When do the charges 1 and −3 bind the state (0,0,2)?

An electron in ℝ³ has H = −½Δ − 1/r_A + 3/r_B in atomic units, with A and B fixed R apart. In ξ = (r_A+r_B)/R and η = (r_B−r_A)/R, that state has axial angular momentum m = 2, no node in ξ and no node in η. We enclose the critical distance R* beyond which its energy E is negative.

Bounds are rounded outwards (lower ones down, upper ones up). Gaps and percentages come from the printed bounds, and the last table's shares are rounded down.

Far apart it is A's n = 3 parabolic state with n₁ = 0 and n₂ = 0, and E ≈ −1/18 + 3/R, whose first two terms cancel at R = 54. By scaling, a level once bound stays so as R grows. At zero energy, 2r_Ar_B·H splits into X = −∂(ξ²−1)∂ + 4/(ξ²−1) + 2Rξ and Y = −∂(1−η²)∂ + 4/(1−η²) − 4Rη. The state is bound exactly when X's lowest eigenvalue α and Y's lowest β have α + β < 0.
Put κ² = 4R and x = κ(ξ−1). Expand in Laguerre functions, f = x e^(−x/2) Σ cₖLₖ⁽²⁾(x), whose squared norms go as the binomials C(k+2,2). X is the diagonal κ(2k+3) + κ²/2 + ¼, plus D†D with D = x d/dx + ½, minus 2κ/(x+2κ). D†D is a sum of squares, Σ ¼C(k+2,2)[k·cₖ₋₁ − (k+3)cₖ₊₁]². The last term is −1 plus more squares, since f²x/(x+2κ) is the minimum of (f−d)² + xd²/(2κ) over a second series d with coefficients dₖ. On series Σ (2l+1)uₗPₗ⁽²⁾(η) of associated Legendre functions, Y has the form Σ C(l+2,4)[(2l+1)(l²+l−4R)uₗ² + 4R(l+3)(uₗ−uₗ₊₁)²]. Dropping squares lowers every eigenvalue, setting coefficients to zero raises it, and the negative pivots of Gaussian elimination count a form's negative eigenvalues. Forms are shown rounded, but their pivots come from the exact ones.

Take κ = 14.3, so R = 51.1225, and drop the squares that reach k ≥ 3 or l ≥ 13. X − 145 leaves a tail ≥ 85.1 and
−0.605c₀² + 83.99c₁² + 339.6c₂² + 0.25(3c₁)² + 0.75(c₀ − 4c₂)² + (c₀ − d₀)² + 3(c₁ − d₁)² + 6(c₂ − d₂)² + 0.1049(d₀ − d₁)² + 0.4196(d₁ − d₂)²,
with the pivots 1.10 (d₀), 0.240 (c₀), 3.48 (d₁), 86.6 (c₁), 6.37 (d₂), 314 (c₂), so α ≥ 145. Y + 145 leaves a tail ≥ 122 and this matrix:
l | diagonal | to l+1 | pivot
2 | 755 | −1022 | 755
3 | 5495 | −6135 | 4110
4 | 22275 | −21471 | 13119
5 | 67375 | −57257 | 32233
6 | 170170 | −128829 | 68462
7 | 379890 | −257657 | 137466
8 | 774690 | −472372 | 291752
9 | 1473450 | −809780 | 708640
10 | 2650725 | −1.316×10⁶ | 1.73×10⁶
11 | 4555265 | −2.047×10⁶ | 3.55×10⁶
12 | 4.462×10⁶ | – | 3.28×10⁶
With no negative pivot, β ≥ −145, so R* ≥ 51.1225.

Take κ = 14.7, so R = 54.0225, and zero the coefficients with k ≥ 3 or l ≥ 13. X − 153 leaves the form
−1.605c₀² + 83.39c₁² + 343.2c₂² + 0.25(3c₁)² + 0.75(c₀ − 4c₂)² + 1.5(2c₁)² + 2.5(3c₂)² + (c₀ − d₀)² + 3(c₁ − d₁)² + 6(c₂ − d₂)² + 0.1020(d₀ − d₁)² + 0.4082(d₁ − d₂)² + 1.020d₂²,
with the pivots 1.10 (d₀), −0.762 (c₀), 3.51 (d₁), 92.1 (c₁), 7.38 (d₂), 391 (c₂), so α < 153. Y + 153 leaves this matrix:
l | diagonal | to l+1 | pivot
2 | 795 | −1080 | 795
3 | 5775 | −6483 | 4307
4 | 23355 | −22689 | 13597
5 | 70455 | −60505 | 32592
6 | 177450 | −136137 | 65125
7 | 395010 | −272273 | 110432
8 | 803250 | −499168 | 131951
9 | 1523610 | −855716 | −364728
10 | 2733885 | −1.391×10⁶ | 4.74×10⁶
11 | 4686825 | −2.163×10⁶ | 4.28×10⁶
12 | 7732725 | – | 6.64×10⁶
With one negative pivot, β < −153, so R* < 54.0225.

With R tuned, longer cuts close in on R*:
Laguerre terms | Legendre terms | R* ≥ | R* < | gap/R* | time
2 | 2 | 18.0 | none | – | 5 ms
2 | 5 | 34.5 | 66.4 | 61% | 6 ms
2 | 8 | 49.9 | 53.0 | 5.9% | 6 ms
3 | 11 | 52.573 | 52.587 | 0.027% | 9 ms
3 | 14 | 52.5830 | 52.5847 | 0.0032% | 9 ms
4 | 14 | 52.5830 | 52.5847 | 0.0032% | 10 ms
6 | 14 | 52.584531 | 52.584548 | 3.2×10⁻⁵% | 10 ms
The estimate 54 was 2.7% too large.

Past 52.6, separation at E < 0 encloses the energy:
R | E | share of −1/18, at least | large-R series
58 | [−0.00584, −0.00489] | 8.8% | −0.00383
68 | [−0.0121, −0.0120] | 21% | −0.0114
84 | [−0.0202, −0.0201] | 36% | −0.0198
110 | [−0.0285, −0.0284] | 51% | −0.0283
160 | [−0.0369, −0.0368] | 66% | −0.0368
260 | [−0.0441, −0.0440] | 79% | −0.0440